Raising a lower bound a few operators at a time: three Si–H σ bonds of silanol with its Si–H6 bond stretched to 3.80 Å

Silanol (H₄OSi, SMILES O[SiH3]), with its Si–H6 bond stretched from 1.46 to 3.80 Å. Bond lengths in Å: Si–H4 1.46; Si–H5 1.45. We keep 6 electrons in 6 atom-centred combinations of RHF/cc-pVDZ orbitals, and freeze the other 20. They are 1 = sp(Si→H4), 2 = s(H4), 3 = sp(Si→H5), 4 = s(H5), 5 = sp(Si→H6), 6 = s(H6).

Let a_p and b_p remove an up and a down electron from orbital p, and E_pq = a_p†a_q + b_p†b_q. Then H = Σ h_pq E_pq + ½ Σ (pq|rs) (E_pq E_rs − δ_qr E_ps) is defined by these rounded integrals, with h_pq = h_qp and (pq|rs) = (qp|rs) = (rs|pq). Any others are set to zero. That can drop small repulsion integrals, apart from their mean field, which we add to h. With that and the rounding, this H is only a model of the active space. Energies are in millihartree.
h11 = −1795, h22 = −1777, h33 = −1789, h44 = −1767, h55 = −1635, h66 = −1174, h12 = −334, h13 = −150, h14 = −7, h15 = −62, h23 = −9, h24 = −13, h25 = 25, h26 = 2, h34 = −338, h35 = −48, h36 = 1, h45 = 22, h46 = −1, h56 = 13
(11|11) = 493, (11|22) = 405, (11|33) = 379, (11|44) = 277, (11|55) = 350, (11|66) = 140, (22|22) = 778, (22|33) = 278, (22|44) = 213, (22|55) = 259, (22|66) = 121, (33|33) = 495, (33|44) = 408, (33|55) = 350, (33|66) = 140, (44|44) = 785, (44|55) = 259, (44|66) = 120, (55|55) = 396, (55|66) = 177, (66|66) = 553
(12|12) = 15, (13|13) = 39, (15|15) = 38, (34|34) = 15, (35|35) = 38
(11|12) = 27, (11|13) = 25, (11|14) = 6, (11|15) = 18, (11|23) = −6, (11|25) = −7, (11|35) = −19, (11|45) = 9, (11|56) = −12, (22|12) = 20, (22|13) = 22, (22|23) = −24, (22|25) = −23, (22|34) = −6, (22|35) = −24, (22|45) = 8, (22|56) = −7, (33|13) = 26, (33|14) = −7, (33|15) = −19, (33|23) = 6, (33|25) = 9, (33|34) = 27, (33|35) = 18, (33|45) = −8, (33|56) = −12, (44|12) = −6, (44|13) = 22, (44|14) = −26, (44|15) = −24, (44|25) = 8, (44|34) = 20, (44|45) = −25, (44|56) = −8, (55|14) = 7, (55|15) = 25, (55|23) = 7, (55|35) = 25, (55|45) = 6, (55|56) = −7, (66|13) = −6, (66|15) = 9, (66|35) = 8, (66|56) = −7
(12|35) = −6, (13|15) = −16, (13|35) = −15, (14|15) = 8, (15|34) = −6, (15|45) = 6, (23|35) = 7, (25|35) = 6

E₀ is the lowest energy of this finite-basis H for 6 electrons with total spin 0. ⟨H⟩ is linear in the moments γ_pq = ⟨E_pq⟩ and Γ(pq|rs) = ⟨E_pq E_rs⟩ − δ_qr γ_ps, the spin-free one- and two-electron reduced density matrices (RDMs). As H is real, we can take the state to be real, with γ_pq = γ_qp and Γ(pq|rs) = Γ(rs|pq) = Γ(qp|sr). Minimizing ⟨H⟩ over all values of the moments that meet a chosen set of necessary conditions is a semidefinite program, and gives a lower bound (the variational 2-RDM method, or bootstrap).

Our operators are the excitations E_pq, the triplet excitations M_pq = √6 b_p†a_q, the singlet pairs S_pq = b_q a_p + b_p a_q, the triplet pairs T_pq = √6 a_q a_p, the hole pairs S† and T†, and c_p = √2 a_p and c†. The square roots only clear fractions. Averaging a state over all directions of its spin leaves γ and Γ unchanged, so we always do so, for trial states too. Then γ and Γ determine the averages of our operators' products. Normal ordering gives
⟨E_pq†E_rs⟩ = δ_pr γ_qs + Γ(qp|rs)
⟨M_pq†M_rs⟩ = 3δ_pr γ_qs − Γ(qp|rs) − 2Γ(qs|rp)
⟨S_pq†S_rs⟩ = Γ(pr|qs) + Γ(ps|qr)
⟨T_pq†T_rs⟩ = Γ(pr|qs) − Γ(ps|qr)
For holes, add 2δ_pq w_rs + 2δ_rs w_pq − δ_ps w_rq − δ_rq w_ps to each Γ(pq|rs), where w = δ − γ.

The N-representability conditions that we impose are:
- Sum rules, two for the number of electrons and one for the total spin: Σ γ_pp = 6, Σ_r Γ(pq|rr) = 5γ_pq and Σ_r Γ(pr|rq) = −γ_pq.
- Box bounds: 0 ≤ γ_pp ≤ 2, 0 ≤ Γ(pp|qq) ≤ 4, and any other γ is within ±1 and Γ within ±2.
- ⟨A†A⟩ ≥ 0 for each single operator A above.
- The square O†O has ⟨O†O⟩ ≥ 0 for every real combination O of the operators in a chosen basis, so that their moment matrix ⟨A†B⟩ is positive semidefinite. It has a block for each type of operator, and the constant 1 counts as type E. Complete blocks give the P (S, T), Q (S†, T†) and G (E, M) conditions.

This H is small enough to diagonalize, so we do that first. To make a trial state, we take the main kets of the exact lowest state, and optimize and round their amplitudes. This trial state, which we don't normalize, gives an upper bound. In its kets, pq creates the singlet pair a_p†b_q† + a_q†b_p†, and pp creates a_p†b_p†.
ψ = 50|12 34 56⟩ + 48|12 44 56⟩ + 48|22 34 56⟩ + 46|22 44 56⟩ + 37|12 33 56⟩ + 36|11 34 56⟩ + 36|22 33 56⟩ + 35|11 44 56⟩ + 26|11 33 56⟩ + 14|12 34 66⟩ − 12|11 26 44⟩ + 12|12 44 66⟩ + 12|22 34 66⟩ − 11|11 26 34⟩ + 11|11 34 66⟩ + 11|12 33 66⟩ + 11|16 22 44⟩ + 11|22 44 66⟩ + 10|11 44 66⟩ + 10|16 22 34⟩ − 10|22 33 46⟩ + 10|22 33 66⟩ + 9|11 33 66⟩ + 9|22 36 44⟩ − 8|11 26 33⟩ − 8|12 33 46⟩ + 8|12 36 44⟩ + 7|12 34 55⟩ + 7|12 44 55⟩ + 7|16 22 33⟩ + 7|22 34 55⟩ − 6|11 33 46⟩ + 6|22 44 55⟩ − 5|11 24 56⟩ + 5|11 34 55⟩ + 5|11 36 44⟩ + 5|11 44 55⟩ + 5|12 33 55⟩ + 5|22 33 55⟩ − 5|24 33 56⟩ − 5|26 34 55⟩ − 5|26 44 55⟩ + 4|11 33 55⟩ + 4|14 22 56⟩ + 4|23 44 56⟩ − 4|26 33 55⟩ − 3|11 23 56⟩ − 3|14 33 56⟩ − 3|16 44 55⟩ − 3|22 46 55⟩ − 2|12 46 55⟩ + 2|13 22 56⟩ + 2|13 44 56⟩ + 2|14 26 33⟩ − 2|16 34 55⟩ + |25 34 66⟩
Its energy is U ≈ −7206.382, and its correlation energy, counted from the determinant of its most occupied natural orbitals, is 115. The orbitals hold 0.90, 1.12, 0.90, 1.11, 0.94 and 1.03 electrons. By the gap we mean U minus the lower bound, and by a gain or loss a rise or fall of the lower bound. We also solve with complete blocks beforehand, and use that bound and E₀ to judge our progress and decide when to stop.

We start from 93 operators, and add 5 by a quick search that, after each solve, takes the candidate with the highest estimated gain per operator. That gives this basis:
Complete blocks: c, c†
Block E: all but E16, E25, E26, E36, E46, E51, E52, E53, E54, E61, E62, E63 and E64
Block M: all but M15, M16, M25, M26, M36, M45, M46, M52, M53, M54, M61, M62, M63 and M64
Block S: all but S15, S16, S25, S26, S35, S36, S45 and S46
Block S†: all but S15†, S16†, S25†, S26†, S35†, S36†, S45† and S46†
Block T: T12, T13, T14, T23, T24, T34, T56
Block T†: T12†, T13†, T14†, T23†, T24†, T34†, T56†
The bound is then −7399.2.

At each step we look for single operators or small groups that would rule out the current minimizer, and shortlist them, mainly by cheap estimates that use ψ. We try each candidate by solving again, and keep the one that raises the bound most per operator. Those that we show or work through are picked afterwards: the winner, and a sample that favours large gains and violations. Choices are made before rounding, and ties or very near ties are broken arbitrarily. Gains, losses and computed bounds follow from the rounded gaps, so a very small gain or loss shows as zero. Moments, matrix entries, weights and other diagnostics are each rounded from unrounded values, so they can disagree in the last digits, or show as zero when small. Numbers are computed in floating point unless they are called proved. Proved bounds are rounded outwards, and the windows between them come from the printed numbers, as do percentages. By the minimizer we mean the optimal moments, taken near their analytic centre if they aren't unique.

The dual solution is a certificate: it writes ⟨H⟩ as the bound plus nonnegative terms, such as weighted squares. A term's slack is its value in ψ, so the slacks add up to the gap and show where the bound, or ψ, falls short. In a tight certificate, an operator's square can therefore have a large weight only if the operator nearly annihilates ψ. A certificate's split into squares isn't unique, so squares that we quote in different places can come from different splits. In tables, O combines the new operators, and perhaps some already in the basis, so that its square has a negative average at the minimizer.

Step 1. The gap is 192.8. We try 24 candidates, and show 9.
Terms with most slack, taking at most one from each block: 46(2 − Γ(22|25)) has 93; 16(2 + Γ(25|44)) has 31.
The off-diagonal moments that lower the minimizer's energy most, relative to ψ, are Γ(22|25) = 2 (−0.03 in ψ; coefficient −46 in ⟨H⟩, counting every term with this moment), Γ(25|44) = −2 (−0.07 in ψ; coefficient 16 in ⟨H⟩), γ15 = 0.35 (0.15 in ψ; coefficient −124 in ⟨H⟩) and Γ(44|45) = 0.33 (−0.04 in ψ; coefficient −50 in ⟨H⟩).
add | O | ⟨O†O⟩ | in ψ | gain
E25 | E25 − 0.7 E22 + 0.7 E44 | −4.7 | 0.85 | 126.2
E52 | E52 − 0.7 E22 + 0.7 E44 | −4.6 | 0.94 | 115.3
E54 | E43 − 0.9 E44 + 0.8 E54 | −0.81 | 0.43 | 10.7
M25 | M25 + 0.9 M22 | −8.0 | 2.5 | 114.1
M52 | M22 + M52 | −8.4 | 3.7 | 117.7
S25 | S22 − S25 | −6.5 | 1.7 | 88.0
S25† | S22† − S25† | −7.0 | 0.91 | 89.5
T45 | T24 − T45 − 0.8 T23 | −3.9 | 1.7 | 35.8
T45† | T24† − 0.9 T45† − 0.6 T13† | −3.3 | 1.2 | 34.5
We keep E25, which moves an electron from sp(Si→H6) to s(H4). The operator E25 + 0.9 E15 puts an electron into the bonding combination of s(H4) and sp(Si→H4), φ2 + 0.9φ1 (where φ_p is orbital p), which already holds 1.98 electrons. So its square averages to only 0.024 in ψ, against 0.41 for E25 alone. The new certificate has E25 in the square of E22 − 0.73 E25 − 0.67 E15 − 0.4 E21 + …, with weight 32, and its cross terms with E25 supply all of the coefficient −46 of Γ(22|25) in ⟨H⟩.

Step 2. The gap is 66.6. We try 31 candidates.
Slack in each block or other part of the certificate, leaving out any that rounds to zero: E 40, M 14, S 1, S† 3, c 8, c† 1.
Terms with most slack: the square of E44 − 0.98 E22 − 0.8 E11 + 0.55 E33 + … with weight 96 has 17; the square of c1 − 0.89 c2 − 0.61 c4 + 0.59 c3 + … with weight 90 has 7.
Off the diagonal, the energy is lowered most by γ15 = 0.31 (0.15 in ψ; coefficient −124 in ⟨H⟩), Γ(44|45) = 0.34 (−0.04 in ψ; coefficient −50 in ⟨H⟩) and Γ(22|25) = 0.28 (−0.03 in ψ; coefficient −46 in ⟨H⟩).
As a check, we then solve for each operator not yet in block E, with these gains: E16 → 0.1; E26 → 1.1; E36 → 0.1; E46 → 1.3; E51 → 19.4; E52 → 7.6; E53 → 13.7; E54 → 14.0; E61 → 0.2; E62 → 0.9; E63 → 0.4; E64 → 0.8.
And for each not yet in block M: M15 → 6.4; M16 → 0.0; M25 → 11.6; M26 → 2.1; M36 → 0.0; M45 → 13.7; M46 → 1.4; M52 → 14.0; M53 → 5.9; M54 → 15.7; M61 → 0.4; M62 → 3.4; M63 → 0.0; M64 → 1.6.
And for each not yet in block S: S15 → 7.1; S16 → 0.0; S25 → 4.5; S26 → 0.6; S35 → 8.3; S36 → 0.0; S45 → 5.4; S46 → 0.3.
And for each not yet in block S†: S15† → 7.0; S16† → 0.0; S25† → 5.1; S26† → 0.9; S35† → 10.0; S36† → 0.0; S45† → 10.3; S46† → 1.1.
The best of these is also the best of our candidates. We keep E51, which moves an electron from sp(Si→H4) to sp(Si→H6).

If a square averages to −v at the minimizer, forcing it up to zero should raise the bound by about kv²/2, where k is its stiffness. A new operator often gains more than that, since it allows other squares too. One extra solve gives the stiffness of every square: 1/k = gᵀ(∇²Φ)⁻¹g, where g is the gradient of that average with respect to the independent moments, and Φ = −μ Σ log det is the interior-point solver's barrier, summed over the blocks and scalar inequalities, at the central path's point with μ = gap/200. These estimates can be a poor guide, so we leave them out at steps where box bounds account for much of the gap.

Step 3. The gap is 47.2. We try 27 candidates, and show 13.
Terms with most slack: the square of E44 − 0.7 E22 − 0.68 E11 − 0.44 E45 + … with weight 82 has 11; the square of M34 + 0.77 M44 + 0.72 M55 + 0.67 M12 + … with weight 34 has 6.
(a) The minimizer has Γ(34|54) = −0.58 (−0.03 in ψ; coefficient 0 in ⟨H⟩). For A = M34, B = M45 and C = M33,
⟨A†A⟩ = 3γ44 − 2Γ(33|44) − Γ(34|43) = 1.41
⟨A†B⟩ = −3Γ(34|54) = 1.75, ⟨B†B⟩ = 3γ55 − 2Γ(44|55) − Γ(45|54) = 1.16
⟨A†C⟩ = 3γ34 − 3Γ(33|34) = 1.56, ⟨B†C⟩ = −Γ(33|45) − 2Γ(34|53) = −0.43, ⟨C†C⟩ = 3γ33 − 3Γ(33|33) = 1.86
So O = A − 0.9B − 0.6C has ⟨O†O⟩ = −2.5, against 1.0 in ψ.
Adding M45 would give the enlarged matrix the lowest eigenvalue −2.3, whose eigenvector's square has stiffness 1.1, which suggests a gain of 2.9. It gains 13.1.
(b) The minimizer has Γ(34|54) = −0.58 (−0.03 in ψ; coefficient 0 in ⟨H⟩), γ33 = 0.91, γ44 = 1.09, γ55 = 0.96, Γ(33|55) = 0.86, Γ(35|53) = −0.55 and Γ(44|44) = 0.46. For O = S35† + 0.9 S44†,
⟨O†O⟩ = [2 − γ33 − γ55 + Γ(33|55) + Γ(35|53)] + 0.81[4 − 4γ44 + 2Γ(44|44)] + 3.6Γ(34|54) = 0.44 + 0.45 − 2.09 = −1.20, against 1.0 in ψ.
Adding S35† would give eigenvalue −0.87 and stiffness 15, so we expect 5.7. It gains 9.6.
(c) The minimizer has Γ(34|54) = −0.58 (−0.03 in ψ; coefficient 0 in ⟨H⟩) and Γ(44|45) = 0.34 (−0.04 in ψ; coefficient −50 in ⟨H⟩). For A = M43, B = M54 and C = M44,
⟨A†A⟩ = 3γ33 − 2Γ(33|44) − Γ(34|43) = 0.86
⟨A†B⟩ = −3Γ(34|54) = 1.75, ⟨B†B⟩ = 3γ44 − 2Γ(44|55) − Γ(45|54) = 1.54
⟨A†C⟩ = 3γ34 − 3Γ(34|44) = 1.24, ⟨B†C⟩ = −3Γ(44|45) = −1.03, ⟨C†C⟩ = 3γ44 − 3Γ(44|44) = 1.89
So O = A − 0.8B − 0.6C has ⟨O†O⟩ = −2.8, against 1.2 in ψ.
Adding M54 would give eigenvalue −2.0 and stiffness 0.47, so we expect 0.9. It gains 13.3.
Gains from other candidates: E53 → 11.7; E53 and E54 → 21.8; E54 → 12.3; M52 → 2.1; S25 → 1.6; S35 → 8.0; S45† → 10.7; T15 → 4.4; T35† → 3.4; T35†, T36† and T46† → 5.3.
We keep M54, which moves an electron from s(H5) to sp(Si→H6) and flips its spin. The new certificate has M54 in the square of M44 + 0.66 M34 + 0.29 M31 + 0.25 M54 + …, with weight 26, and its cross terms with M54 supply −39 of the coefficient −50 of Γ(44|45) in ⟨H⟩.

Step 4. The gap is 33.9. We try 30 candidates, and show 9.
Terms with most slack: the square of E22 − 0.67 E44 + 0.66 E11 − 0.65 + … with weight 115 has 6; the square of M55 + 0.94 M44 + 0.94 M34 + 0.91 M12 + … with weight 30 has 3.9.
(a) The minimizer has Γ(12|52) = −0.26 (−0.03 in ψ; coefficient 0 in ⟨H⟩) and Γ(12|51) = 0.28 (0.16 in ψ; coefficient 0 in ⟨H⟩). For A = E21, B = E51, C = E52 and D = E22,
⟨A†A⟩ = γ11 + Γ(12|21) = 1.47
⟨A†B⟩ = Γ(12|51) = 0.28, ⟨B†B⟩ = γ11 + Γ(15|51) = 0.47
⟨A†C⟩ = Γ(12|52) = −0.26, ⟨B†C⟩ = γ12 + Γ(15|52) = 0.51, ⟨C†C⟩ = γ22 + Γ(25|52) = 0.66
⟨A†D⟩ = γ12 + Γ(12|22) = 1.46, ⟨B†D⟩ = Γ(15|22) = 0.25, ⟨C†D⟩ = Γ(22|25) = 0.08, ⟨D†D⟩ = γ22 + Γ(22|22) = 1.59
So O = A − B + C − 0.7D has ⟨O†O⟩ = −0.53, against 0.13 in ψ.
Adding E52 would give eigenvalue −0.28 and stiffness 89, so we expect 3.5. It gains 7.4.
(b) The minimizer has Γ(12|52) = −0.26 (−0.03 in ψ; coefficient 0 in ⟨H⟩). For A = S22†, B = S15† and C = S12†,
⟨A†A⟩ = 4 − 4γ22 + 2Γ(22|22) = 0.55
⟨A†B⟩ = 2Γ(12|52) = −0.53, ⟨B†B⟩ = 2 − γ11 − γ55 + Γ(11|55) + Γ(15|51) = 0.52
⟨A†C⟩ = −2γ12 + 2Γ(12|22) = −0.81, ⟨B†C⟩ = −γ25 + Γ(11|25) + Γ(12|51) = 0.16, ⟨C†C⟩ = 2 − γ11 − γ22 + Γ(11|22) + Γ(12|21) = 1.21
So O = A + 0.6B + 0.5C has ⟨O†O⟩ = −0.31, against 0.25 in ψ.
Adding S15† would give eigenvalue −0.30 and stiffness 30, so we expect 1.4. It gains 2.5.
Gains from other candidates: E26 → 0.0; E53 → 6.3; E54 → 2.6; M25 → 6.6; M26 → 0.0; M52 → 4.2; T15 → 4.5.
We keep E52, which moves an electron from s(H4) to sp(Si→H6). The operator E52 − 1.1 E51 takes an electron from the antibonding combination of s(H4) and sp(Si→H4), φ2 − 1.1φ1, which holds only 0.05 electrons. So its square averages to only 0.078 in ψ, against 0.60 for E52 alone. The new certificate has E52 in the square of E22 − 0.91 E33 + 0.71 E51 − 0.49 E52 − 1.15 + …, with weight 32, and its cross terms with E52 supply −31 of the coefficient −46 of Γ(22|25) in ⟨H⟩.

Step 5. The gap is 26.49. We try 29 candidates, and show 7.
Slack by part: E 11.1, M 11.6, S 1.3, S† 1.6, c 0.4, c† 0.5.
Off the diagonal, the energy is lowered most by γ15 = 0.20 (0.15 in ψ; coefficient −124 in ⟨H⟩), γ13 = 0.105 (0.088 in ψ; coefficient −300 in ⟨H⟩) and Γ(44|45) = 0.04 (−0.04 in ψ; coefficient −50 in ⟨H⟩).
The minimizer has Γ(35|56) = 0.33 (0.00 in ψ; coefficient 0 in ⟨H⟩) and Γ(45|56) = −0.27 (0.00 in ψ; coefficient 0 in ⟨H⟩). For A = M63, B = M55, C = M64 and D = M66,
⟨A†A⟩ = 3γ33 − 2Γ(33|66) − Γ(36|63) = 1.17
⟨A†B⟩ = −2Γ(35|56) − Γ(36|55) = −0.48, ⟨B†B⟩ = 3γ55 − 3Γ(55|55) = 2.56
⟨A†C⟩ = 3γ34 − 2Γ(34|66) − Γ(36|64) = 1.41, ⟨B†C⟩ = −2Γ(45|56) − Γ(46|55) = 0.37, ⟨C†C⟩ = 3γ44 − 2Γ(44|66) − Γ(46|64) = 1.60
⟨A†D⟩ = 3γ36 − 3Γ(36|66) = 0.01, ⟨B†D⟩ = −Γ(55|66) − 2Γ(56|65) = −2.63, ⟨C†D⟩ = 3γ46 − 3Γ(46|66) = 0.03, ⟨D†D⟩ = 3γ66 − 3Γ(66|66) = 2.85
So O = A + 0.9B − 0.9C + 0.7D has ⟨O†O⟩ = −1.4, against 0.22 in ψ.
Adding M63 and M64 would give eigenvalue −0.76 and stiffness 0.019, so we expect 0.01. They gain 0.62, and separately they gain 0.00 and 0.00.
Other candidates:
add | lowest eigenvector of the enlarged matrix | eigenvalue −v | eigenvector's square in ψ | k | kv²/2 | gain
E53 | 0.5 E53 − 0.3 E66 − 0.3 E51 + 0.3 E55 + … | −0.10 | 0.10 | 230 | 1.2 | 5.88
M25 | 0.5 M25 − 0.5 M56 − 0.4 M65 − 0.3 M66 + … | −0.61 | 0.21 | 0.11 | 0.02 | 3.06
M45 | 0.6 M45 + 0.4 M44 − 0.4 M66 + 0.3 M35 + … | −0.47 | 0.074 | 24 | 2.7 | 4.15
M52 | 0.6 M65 − 0.6 M52 + 0.5 M51 + 0.1 M66 + … | −0.47 | 0.069 | 1.5 | 0.17 | 1.03
S15† | 0.5 S55† + 0.5 S11† + 0.5 S15† − 0.3 S33† + … | −0.081 | 0.050 | 39 | 0.13 | 0.72
S26† | 0.6 S26† + 0.5 S55† − 0.4 S66† − 0.4 S22† + … | −0.42 | 0.18 | 0.059 | 0.01 | 0.06
We keep E53, which moves an electron from sp(Si→H5) to sp(Si→H6).

Step 6. The gap is 20.61. We try 29 candidates, and show 12.
Terms with most slack: the square of E44 − 0.76 E31 − 0.69 E11 − 0.59 E22 + … with weight 86 has 3.6; the square of M34 − 0.61 M33 + 0.48 M44 + 0.43 M55 + … with weight 45 has 2.1.
(a) The minimizer has Γ(35|53) = −0.49 (−0.42 in ψ; coefficient 38 in ⟨H⟩) and Γ(35|54) = −0.42 (−0.46 in ψ; coefficient 0 in ⟨H⟩). For A = E53, B = E54 and C = E21,
⟨A†A⟩ = γ33 + Γ(35|53) = 0.42
⟨A†B⟩ = γ34 + Γ(35|54) = 0.533, ⟨B†B⟩ = γ44 + Γ(45|54) = 0.58
⟨A†C⟩ = Γ(12|53) = 0.15, ⟨B†C⟩ = Γ(12|54) = −0.17, ⟨C†C⟩ = γ11 + Γ(12|21) = 1.45
So O = A − 0.9B − 0.2C has ⟨O†O⟩ = −0.13, against 0.036 in ψ.
Adding E54 would give eigenvalue −0.17 and stiffness 230, so we expect 3.3. It gains 5.33.
(b) The minimizer has Γ(46|65) = −0.17 (−0.10 in ψ; coefficient 0 in ⟨H⟩) and Γ(45|55) = −0.016 (0.009 in ψ; coefficient 12 in ⟨H⟩). For A = M45, B = M55, C = M66 and D = M35,
⟨A†A⟩ = 3γ55 − 2Γ(44|55) − Γ(45|54) = 1.25
⟨A†B⟩ = −3Γ(45|55) = 0.05, ⟨B†B⟩ = 3γ55 − 3Γ(55|55) = 2.62
⟨A†C⟩ = −Γ(45|66) − 2Γ(46|65) = 0.47, ⟨B†C⟩ = −Γ(55|66) − 2Γ(56|65) = −2.66, ⟨C†C⟩ = 3γ66 − 3Γ(66|66) = 2.84
⟨A†D⟩ = −2Γ(34|55) − Γ(35|54) = −1.37, ⟨B†D⟩ = −3Γ(35|55) = 0.01, ⟨C†D⟩ = −Γ(35|66) − 2Γ(36|65) = −0.21, ⟨D†D⟩ = 3γ55 − 2Γ(33|55) − Γ(35|53) = 1.67
So O = A − 0.9B − 0.9C + 0.7D has ⟨O†O⟩ = −0.42, against 0.081 in ψ.
Adding M45 would give eigenvalue −0.25 and stiffness 35, so we expect 1.1. It gains 2.55.
Gains from other candidates: M25 → 3.34; M52 → 1.08; M53 → 0.74; S15† → 0.86; T15 → 2.42; T25 → 2.45; T35 → 1.62; T36 and T46 → 0.27; T15† and T25† → 0.00; T26† → 0.22.
We keep E54, which moves an electron from s(H5) to sp(Si→H6). The operator E54 − 1.1 E53 takes an electron from the antibonding combination of s(H5) and sp(Si→H5), φ4 − 1.1φ3, which holds only 0.03 electrons. So its square averages to only 0.057 in ψ, against 0.59 for E54 alone. The new certificate has E54 in the square of E53 − 0.79 E54 + 0.67 E44 + 0.29 E33 + …, with weight 32, and its cross terms with E54 supply −15 of the coefficient −16 of Γ(33|45) in ⟨H⟩.

Step 7. The gap is 15.28. We try 29 candidates, and show 9.
(a) The minimizer has γ26 = −0.22 (−0.04 in ψ; coefficient 4 in ⟨H⟩). For A = T12†, B = T56† and C = T16†,
⟨A†A⟩ = 6 − 3γ11 − 3γ22 + Γ(11|22) − Γ(12|21) = 0.04
⟨A†B⟩ = Γ(15|26) − Γ(16|25) = 0, ⟨B†B⟩ = 6 − 3γ55 − 3γ66 + Γ(55|66) − Γ(56|65) = 0.11
⟨A†C⟩ = −3γ26 + Γ(11|26) − Γ(12|61) = 0.30, ⟨B†C⟩ = −3γ15 + Γ(15|66) − Γ(16|65) = −0.42, ⟨C†C⟩ = 6 − 3γ11 − 3γ66 + Γ(11|66) − Γ(16|61) = 1.59
So O = A − 0.9B − 0.4C has ⟨O†O⟩ = −0.16, against 0.12 in ψ.
Adding T16† would give eigenvalue −0.10 and stiffness 0.15, so we expect less than 0.01. It gains 0.01.
(b) The minimizer has Γ(26|55) = −0.22 (−0.01 in ψ; coefficient 0 in ⟨H⟩). For A = M65, B = M25 and C = M56,
⟨A†A⟩ = 3γ55 − 2Γ(55|66) − Γ(56|65) = 0.10
⟨A†B⟩ = −Γ(25|56) − 2Γ(26|55) = 0.43, ⟨B†B⟩ = 3γ55 − 2Γ(22|55) − Γ(25|52) = 1.25
⟨A†C⟩ = −3Γ(56|56) = −0.13, ⟨B†C⟩ = −3Γ(25|65) = 0.23, ⟨C†C⟩ = 3γ66 − 2Γ(55|66) − Γ(56|65) = 0.38
So O = A − 0.4B + 0.4C has ⟨O†O⟩ = −0.16, against 0.22 in ψ.
Adding M25 would give eigenvalue −0.28 and stiffness 0.054, so we expect less than 0.01. It gains 2.10.
(c) The minimizer has Γ(15|22) = 0.243 (0.19 in ψ; coefficient 0 in ⟨H⟩), Γ(12|21) = 0.560 (0.532 in ψ; coefficient 15 in ⟨H⟩), Γ(12|25) = −0.189 (−0.15 in ψ; coefficient 0 in ⟨H⟩), Γ(11|22) = 0.637, Γ(22|55) = 1.04 and Γ(25|52) = −0.51. For O = T12 + 0.3 T25,
⟨O†O⟩ = [Γ(11|22) − Γ(12|21)] + 0.09[Γ(22|55) − Γ(25|52)] + 0.6[Γ(12|25) − Γ(15|22)] = 0.077 + 0.140 − 0.259 = −0.042, against 0.023 in ψ.
Adding T25 would give eigenvalue −0.10 and stiffness 0.40, so we expect less than 0.01. It gains 2.00.
Gains from other candidates: E16 and E26 → 0.16; E26 → 0.05; E46 → 0.04; M15 → 1.97; M15 and M25 → 2.52; T15 → 1.56.
We keep M25, which moves an electron from sp(Si→H6) to s(H4) and flips its spin.

Step 8. The gap is 13.18. We try 30 candidates, and show 6.
Slack by part: E 6.9, M 3.3, S 1.0, S† 1.0, T 0.1, c 0.4, c† 0.5.
Terms with most slack: the square of E44 + 0.62 E33 + 0.62 E22 − 2.2 + … with weight 74 has 1.8; the square of M34 − 0.64 M33 + 0.52 M44 + 0.36 M22 + … with weight 45 has 1.2; the square of S44† + 0.97 S34† + 0.78 S12† + 0.76 S22† + … with weight 16 has 0.7.
Off the diagonal, the energy is lowered most by γ13 = 0.108 (0.088 in ψ; coefficient −300 in ⟨H⟩), γ15 = 0.169 (0.145 in ψ; coefficient −124 in ⟨H⟩), γ35 = 0.123 (0.098 in ψ; coefficient −96 in ⟨H⟩) and Γ(11|56) = 0.44 (0.34 in ψ; coefficient −24 in ⟨H⟩).
add | eigenvector | −v | in ψ | k | kv²/2 | gain
E36 | 0.5 E33 − 0.4 E35 − 0.3 E34 + 0.3 E36 + … | −0.045 | 0.059 | 0.27 | <0.01 | 0.03
E62 | 0.5 E62 + 0.4 E66 − 0.3 E12 − 0.3 E43 + … | −0.19 | 0.17 | 0.091 | <0.01 | 0.10
M15 | 0.7 M65 − 0.5 M15 − 0.4 M25 + 0.1 M11 + … | −0.16 | 0.030 | 3.4 | 0.04 | 0.42
M52 | 0.7 M56 + 0.5 M52 − 0.5 M51 + 0.07 M12 + … | −0.37 | 0.10 | 3.3 | 0.23 | 0.54
M53 | 0.5 M53 + 0.5 M56 − 0.5 M54 + 0.4 M65 + … | −0.29 | 0.057 | 3.9 | 0.16 | 0.28
T25† | 0.7 T56† − 0.5 T12† + 0.3 T25† − 0.2 T14† + … | −0.063 | 0.12 | 27 | 0.05 | 0.01
We keep M52, which moves an electron from s(H4) to sp(Si→H6) and flips its spin. The operator M52 − 1.1 M51 takes an electron from the antibonding combination of s(H4) and sp(Si→H4), φ2 − 1.1φ1, which holds only 0.05 electrons. So its square averages to only 0.23 in ψ, against 1.8 for M52 alone.

Step 9. The gap is 12.64. We try 43 candidates, and show 8.
add | eigenvector | −v | in ψ | k | kv²/2 | gain
E16, E26, E62 | 0.5 E26 + 0.4 E16 − 0.3 E34 − 0.3 E43 + … | −0.27 | 0.078 | 0.042 | <0.01 | 0.45
E26, E62 | 0.4 E26 + 0.3 E62 − 0.3 E34 − 0.3 E43 + … | −0.16 | 0.18 | 0.041 | <0.01 | 0.39
M15 | 0.6 M65 − 0.5 M15 − 0.5 M25 + 0.2 M56 + … | −0.15 | 0.032 | 4.3 | 0.05 | 0.34
M53 | 0.6 M56 + 0.5 M53 − 0.4 M54 + 0.3 M65 + … | −0.35 | 0.079 | 3.9 | 0.24 | 0.32
M61 | 0.7 M21 − 0.4 M51 − 0.3 M61 + 0.3 M11 + … | −0.12 | 0.11 | 0.026 | <0.01 | 0.01
M63, M64 | 0.5 M63 − 0.5 M64 − 0.4 M23 + 0.3 M24 + … | −0.37 | 0.035 | 0.0066 | <0.01 | 0.04
T25 | 0.7 T56 − 0.6 T12 − 0.3 T25 − 0.2 T24 + … | −0.048 | 0.019 | 38 | 0.04 | 0.28
T16†, T26† | 0.5 T16† + 0.5 T26† − 0.4 T23† − 0.4 T12† + … | −0.12 | 0.039 | 0.024 | <0.01 | 0.00
We keep M15, which moves an electron from sp(Si→H6) to sp(Si→H4) and flips its spin.

Step 10. The gap is 12.30. We try 42 candidates, and show 10.
(a) The minimizer has Γ(44|44) = 0.515 (0.537 in ψ) and Γ(34|44) = 0.545 (0.550 in ψ; coefficient 40 in ⟨H⟩). For A = S44†, B = S34† and C = S15†,
⟨A†A⟩ = 4 − 4γ44 + 2Γ(44|44) = 0.5900
⟨A†B⟩ = −2γ34 + 2Γ(34|44) = −0.8230, ⟨B†B⟩ = 2 − γ33 − γ44 + Γ(33|44) + Γ(34|43) = 1.157
⟨A†C⟩ = 2Γ(14|54) = 0.038, ⟨B†C⟩ = Γ(13|54) + Γ(14|53) = 0.059, ⟨C†C⟩ = 2 − γ11 − γ55 + Γ(11|55) + Γ(15|51) = 0.53
So O = A + 0.7B − 0.15C has ⟨O†O⟩ = −0.0071, against 0.017 in ψ.
Adding S15† would give eigenvalue −0.020 and stiffness 1.4, so we expect less than 0.01. It gains 0.27.
(b) The minimizer has γ36 = −0.10 (0.02 in ψ; coefficient 2 in ⟨H⟩) and Γ(35|56) = 0.12 (0.00 in ψ; coefficient 0 in ⟨H⟩). For A = M56, B = M53, C = M54 and D = M55,
⟨A†A⟩ = 3γ66 − 2Γ(55|66) − Γ(56|65) = 0.41
⟨A†B⟩ = 3γ36 − Γ(35|56) − 2Γ(36|55) = −0.35, ⟨B†B⟩ = 3γ33 − 2Γ(33|55) − Γ(35|53) = 1.52
⟨A†C⟩ = 3γ46 − Γ(45|56) − 2Γ(46|55) = 0.06, ⟨B†C⟩ = 3γ34 − 2Γ(34|55) − Γ(35|54) = 1.51, ⟨C†C⟩ = 3γ44 − 2Γ(44|55) − Γ(45|54) = 1.74
⟨A†D⟩ = 3γ56 − 3Γ(55|56) = 0.88, ⟨B†D⟩ = 3γ35 − 3Γ(35|55) = 0.33, ⟨C†D⟩ = 3γ45 − 3Γ(45|55) = −0.26, ⟨D†D⟩ = 3γ55 − 3Γ(55|55) = 2.66
So O = A + 0.9B − 0.7C − 0.5D has ⟨O†O⟩ = −0.82, against 0.20 in ψ.
Adding M53 would give eigenvalue −0.38 and stiffness 3.6, so we expect 0.26. It gains 0.32.
Gains from other candidates: E16 and E26 → 0.19; E26 → 0.00; E63 → 0.03; E63 and E64 → 0.27; M16 → 0.08; T25 → 0.15; T25 and T26 → 0.15; T15† and T25† → 0.12.
We keep M53, which moves an electron from sp(Si→H5) to sp(Si→H6) and flips its spin. The operator M53 − 0.9 M54 takes an electron from the antibonding combination of sp(Si→H5) and s(H5), φ3 − 0.9φ4, which holds only 0.03 electrons. So its square averages to only 0.14 in ψ, against 1.5 for M53 alone.

Step 11. The gap is 11.98. We try 45 candidates, and show 11.
(a) The minimizer has γ26 = −0.17 (−0.04 in ψ; coefficient 4 in ⟨H⟩). For A = T56†, B = T25† and C = T15†,
⟨A†A⟩ = 6 − 3γ55 − 3γ66 + Γ(55|66) − Γ(56|65) = 0.13
⟨A†B⟩ = 3γ26 + Γ(25|56) − Γ(26|55) = −0.30, ⟨B†B⟩ = 6 − 3γ22 − 3γ55 + Γ(22|55) − Γ(25|52) = 1.38
⟨A†C⟩ = 3γ16 + Γ(15|56) − Γ(16|55) = −0.06, ⟨B†C⟩ = −3γ12 + Γ(12|55) − Γ(15|52) = −1.50, ⟨C†C⟩ = 6 − 3γ11 − 3γ55 + Γ(11|55) − Γ(15|51) = 1.74
So O = A + 0.9B + 0.7C has ⟨O†O⟩ = −0.41, against 0.16 in ψ.
Adding T15† and T25† would give eigenvalue −0.18 and stiffness 6.7, so we expect 0.11. They gain 0.12, and separately they gain 0.00 and 0.01.
(b) The minimizer has Γ(22|22) = 0.522 (0.543 in ψ) and Γ(12|22) = 0.544 (0.552 in ψ; coefficient 40 in ⟨H⟩). For A = S12†, B = S22†, C = S11† and D = S35†,
⟨A†A⟩ = 2 − γ11 − γ22 + Γ(11|22) + Γ(12|21) = 1.142
⟨A†B⟩ = −2γ12 + 2Γ(12|22) = −0.8101, ⟨B†B⟩ = 4 − 4γ22 + 2Γ(22|22) = 0.581
⟨A†C⟩ = −2γ12 + 2Γ(11|12) = −1.064, ⟨B†C⟩ = 2Γ(12|12) = 0.754, ⟨C†C⟩ = 4 − 4γ11 + 2Γ(11|11) = 1.03
⟨A†D⟩ = Γ(13|25) + Γ(15|23) = 0.062, ⟨B†D⟩ = 2Γ(23|25) = 0.041, ⟨C†D⟩ = 2Γ(13|15) = 0.040, ⟨D†D⟩ = 2 − γ33 − γ55 + Γ(33|55) + Γ(35|53) = 0.53
So O = A + B + 0.3C − 0.2D has ⟨O†O⟩ = −0.015, against 0.024 in ψ.
Adding S35† would give eigenvalue −0.015 and stiffness 1.7, so we expect less than 0.01. It gains 0.31.
Gains from other candidates: E46, E63 and E64 → 0.42; E63 and E64 → 0.27; M45 → 0.30; M46 → 0.03; S36 and S46 → 0.00; S15† → 0.30; T15 → 0.08; T36 and T45 → 0.19; T45 → 0.17.
We keep S35†, which puts a singlet pair into sp(Si→H5) and sp(Si→H6).

Step 12. The gap is 11.67. We try 29 candidates, and show 8.
(a) The minimizer has γ56 = 0.43 (0.38 in ψ; coefficient 26 in ⟨H⟩) and γ26 = −0.17 (−0.04 in ψ; coefficient 4 in ⟨H⟩). For A = S55†, B = S25†, C = S56† and D = S35†,
⟨A†A⟩ = 4 − 4γ55 + 2Γ(55|55) = 0.357
⟨A†B⟩ = −2γ25 + 2Γ(25|55) = 0.202, ⟨B†B⟩ = 2 − γ22 − γ55 + Γ(22|55) + Γ(25|52) = 0.507
⟨A†C⟩ = −2γ56 + 2Γ(55|56) = −0.585, ⟨B†C⟩ = −γ26 + Γ(25|56) + Γ(26|55) = 0.169, ⟨C†C⟩ = 2 − γ55 − γ66 + Γ(55|66) + Γ(56|65) = 1.82
⟨A†D⟩ = −2γ35 + 2Γ(35|55) = −0.202, ⟨B†D⟩ = −γ23 + Γ(23|55) + Γ(25|53) = 0.014, ⟨C†D⟩ = −γ36 + Γ(35|56) + Γ(36|55) = 0.057, ⟨D†D⟩ = 2 − γ33 − γ55 + Γ(33|55) + Γ(35|53) = 0.53
So O = A − 0.5B + 0.4C + 0.3D has ⟨O†O⟩ = −0.027, against 0.046 in ψ.
Adding S25† would give eigenvalue −0.046 and stiffness 0.21, so we expect less than 0.01. It gains 0.40.
(b) The minimizer has Γ(46|55) = 0.24 (0.00 in ψ; coefficient 0 in ⟨H⟩) and Γ(35|56) = 0.10 (0.00 in ψ; coefficient 0 in ⟨H⟩). For A = T56, B = T35 and C = T45,
⟨A†A⟩ = Γ(55|66) − Γ(56|65) = 0.03
⟨A†B⟩ = Γ(35|56) − Γ(36|55) = 0.16, ⟨B†B⟩ = Γ(33|55) − Γ(35|53) = 1.28
⟨A†C⟩ = Γ(45|56) − Γ(46|55) = −0.24, ⟨B†C⟩ = Γ(34|55) − Γ(35|54) = 1.36, ⟨C†C⟩ = Γ(44|55) − Γ(45|54) = 1.51
So O = A − 0.7B + 0.7C has ⟨O†O⟩ = −0.50, against 0.044 in ψ.
Adding T35 and T45 would give eigenvalue −0.25 and stiffness 6.8, so we expect 0.21. They gain 0.32, and separately they gain 0.04 and 0.14.
Gains from other candidates: M36 → 0.00; M45 → 0.27; M46 → 0.02; M61 → 0.00; T16 → 0.00; T15† and T25† → 0.11.
We keep S25†, which puts a singlet pair into s(H4) and sp(Si→H6).

Step 13. The gap is 11.27. We try 30 candidates, and show 8.
add | eigenvector | −v | in ψ | k | kv²/2 | gain
E16 | 0.5 E13 − 0.5 E15 − 0.4 E14 + 0.2 E16 + … | −0.026 | 0.029 | 0.35 | <0.01 | 0.01
E36, E46, E64 | 0.6 E55 − 0.5 E46 − 0.3 E36 − 0.2 E64 + … | −0.22 | 0.055 | 0.16 | <0.01 | 0.47
M26 | 0.5 M56 + 0.4 M24 + 0.3 M25 − 0.3 M26 + … | −0.12 | 0.067 | 0.036 | <0.01 | 0.06
M45 | 0.7 M65 + 0.6 M45 + 0.4 M35 + 0.1 M56 + … | −0.44 | 0.043 | 3.0 | 0.29 | 0.37
M46 | 0.5 M55 − 0.4 M44 − 0.4 M56 + 0.3 M46 + … | −0.13 | 0.079 | 0.025 | <0.01 | 0.04
S35 | 0.6 S66 − 0.5 S33 + 0.4 S44 + 0.3 S35 + … | −0.013 | 0.012 | 460 | 0.04 | 0.18
T35, T45 | 0.7 T56 + 0.5 T45 − 0.5 T35 + 0.05 T34 + … | −0.25 | 0.020 | 8.6 | 0.27 | 0.37
T36†, T46† | 0.5 T46† + 0.5 T34† + 0.5 T36† + 0.4 T23† + … | −0.23 | 0.018 | 0.021 | <0.01 | 0.00
We keep M45, which moves an electron from sp(Si→H6) to s(H5) and flips its spin. The new certificate has M45 in the square of M43 − 0.33 M44 + 0.31 M33 − 0.21 M45 + …, with weight 42, and its cross terms with M45 supply −52 of the coefficient −96 of γ35 in ⟨H⟩.

Step 14. The gap is 10.90. We try 47 candidates, and show 4.
Gains from some candidates: E63 → 0.15; M61 and M62 → 0.20; S35 → 0.15; S16† and S26† → 0.01.
A larger group can help where its members can't. So when progress is slow, we may also add many of a block's operators at once, and repeatedly drop those that the certificate needs least. Of the groups along the way that are small enough for one step (never over 14) and keep over 15% of the gain that the pruning starts with, we take the one that gains most per operator. Blocks that are hardly violated or lack fewer than four operators are left out. A dash means that the operators added gain too little to be worth pruning, or that pruning left no such group.
block | lowest eigenvalue if complete | missing operators | gain from all | group left by pruning | its gain | per operator
E | −0.21 | 8 | 1.00 | E16, E26, E36, E46, E61, E62, E63, E64 | 1.00 | 0.13
M | −0.34 | 8 | 0.90 | M16, M36, M61 | 0.44 | 0.15
S | −0.15 | 8 | 0.71 | S15, S35 | 0.33 | 0.17
S† | −0.14 | 6 | 0.73 | S15†, S16†, S26†, S36†, S45†, S46† | 0.73 | 0.12
T | −0.28 | 8 | 0.56 | T25, T45 | 0.20 | 0.10
T† | −0.30 | 8 | 0.38 | T15†, T16†, T25†, T26†, T35†, T36†, T45†, T46† | 0.38 | 0.048
We keep S15 and S35.
Along the way we also measured S15 alone, which would have gained 0.18. That is more per operator than our choice, but we take only groups from pruning.

With 15 operators added, the bound is −7216.95 and the gap is 10.57. We stop here, because little is left to gain in this way.

To judge what completing one block would gain, we can add up kv²/2 over the negative eigenvectors that it would have at the last minimizer:
block | lowest eigenvalue | Σ kv²/2 | gain
E | −0.19 | <0.01 | 0.86
M | −0.31 | <0.01 | 0.74
S | −0.13 | <0.01 | 0.38
S† | −0.12 | <0.01 | 0.48
T | −0.26 | <0.01 | 0.43
T† | −0.27 | <0.01 | 0.24
Completing every block, which gives all of P, Q and G, would leave a gap of 8.89. Adding the T1 and T2 conditions as well, ⟨O†O + OO†⟩ ≥ 0 for every cubic O, would leave 4.06.

The sum-of-squares certificate for the conditions that we chose, rounded to rational numbers and verified in exact arithmetic, proves E₀ ≥ −7216.96. These are some of its main squares:
weight | operator | slack
422 | E44 + 0.69 E33 + 0.38 E11 − 2.73 + … | 0.7
360 | E22 + 0.63 E11 + 0.25 E55 − 2.08 + … | 0.7
75 | M22 + 0.64 M12 − 0.56 M21 + 0.51 M55 + … | 0.8
59 | M43 + 0.5 M33 − 0.4 M44 − 0.2 M34 + … | 0.8
42 | M44 + 0.56 M33 + 0.49 M55 + 0.49 M34 + … | 0.4
28 | M34 − 0.93 M33 − 0.27 M55 − 0.24 M66 + … | 0.6
The sum E33 + E44 counts the electrons in sp(Si→H5) and s(H5) together, and that number fluctuates much less than its parts: its variance is 0.023 in ψ, against 0.41 for E44 alone.

With the trial state, we have proved −7216.96 ≤ E₀ ≤ −7206.38, a window of 10.58, or 9.2% of ψ's correlation energy. Our earlier diagonalization gave E₀ ≈ −7210.38, so the lower bound is off by 6.58 and the upper by 4.00.